Sums of squares for a spin-½ chain with XXZ, XX and Z terms

Each site n ∈ ℤ has a spin ½, with Pauli matrices Xₙ, Yₙ, Zₙ, and

H = Σₙ [−XₙXₙ₊₁Zₙ₊₂ − XₙXₙ₊₁ − Zₙ].

Bound the ground-state energy per site, e, by writing H as a constant plus squares.

Bounds are rounded outwards (lower ones down, upper ones up), but values after ≈ are rounded to the nearest. Gaps come from the printed numbers.

Term by term, e ≥ −3. Anticommuting terms do better: (−X₁X₂Z₃ − X₂X₃ − Z₂)² = 3, so e ≥ −√3 ≥ −1.733.

A square A†A has a nonnegative mean, and a Pauli string's lies in [−1, 1]. Write ≃ for equality once summed over translates.
A = 7 − 4Z₂ − 4X₂X₃ − 4X₁X₂Z₃ has A†A = 97 − 56Z₂ − 56X₂X₃ − 56X₁X₂Z₃ ≃ 97 − 56Z₁ − 56X₁X₂ − 56X₁X₂Z₃.
The summand of H is then ≃ (1/56) A†A − 97/56, so e ≥ −97/56 ≈ −1.7321. That does no better than the anticommuting sets.

Matrix-product states of bond dimension χ give e ≤ −1.650 (χ = 2), −1.6629 (χ = 4) and −1.6632 (χ = 8 to 32). The best product state found has −1.6311, which puts the correlation energy at about 0.0321. Gaps to −1.6632 below are fractions of that.

A semidefinite program finds the best squares built from all strings, of limited length, in a window of sites, with leftover terms of H bounded by their size:

most factors | most sites spanned | window | strings | e ≥ | gap | time
1 | 1 | 4 | 13 | −2.332 | 21× | 0.02 s
1 | 1 | 12 | 37 | −2.311 | 20× | 0.03 s
2 | 2 | 4 | 40 | −1.708 | 140% | 0.02 s
2 | 2 | 10 | 112 | −1.690 | 83% | 0.1 s
2 | 3 | 6 | 100 | −1.679 | 49% | 0.1 s
3 | 3 | 4 | 112 | −1.708 | 140% | 0.07 s
3 | 3 | 6 | 208 | −1.676 | 40% | 0.6 s
2 | 3 | 10 | 184 | −1.675 | 37% | 0.5 s
3 | 3 | 8 | 304 | −1.6711 | 25% | 4 s
3 | 4 | 6 | 397 | −1.676 | 40% | 3 s

So −1.6711 ≤ e ≤ −1.6632. The lower bound comes from the row (3, 3, 8), by a separate certificate that is not printed. The row (2, 3, 10) falls from −1.675 to −1.677 when the squares may not use XₙXₙ₊₁ anywhere, −1.677 without YₙXₙ₊₁, −1.677 without XₙXₙ₊₂, −1.677 without Xₙ, −1.676 without Yₙ, −1.676 without XₙYₙ₊₁, −1.676 without Zₙ and −1.676 without XₙZₙ₊₁. Other strings, which it uses no more than these, were not tested.

uncertified mean | best row's optimum | trial state
XₙXₙ₊₁Zₙ₊₂ | 0.412 | 0.413
XₙXₙ₊₁ | 0.630 | 0.625
Zₙ | 0.629 | 0.625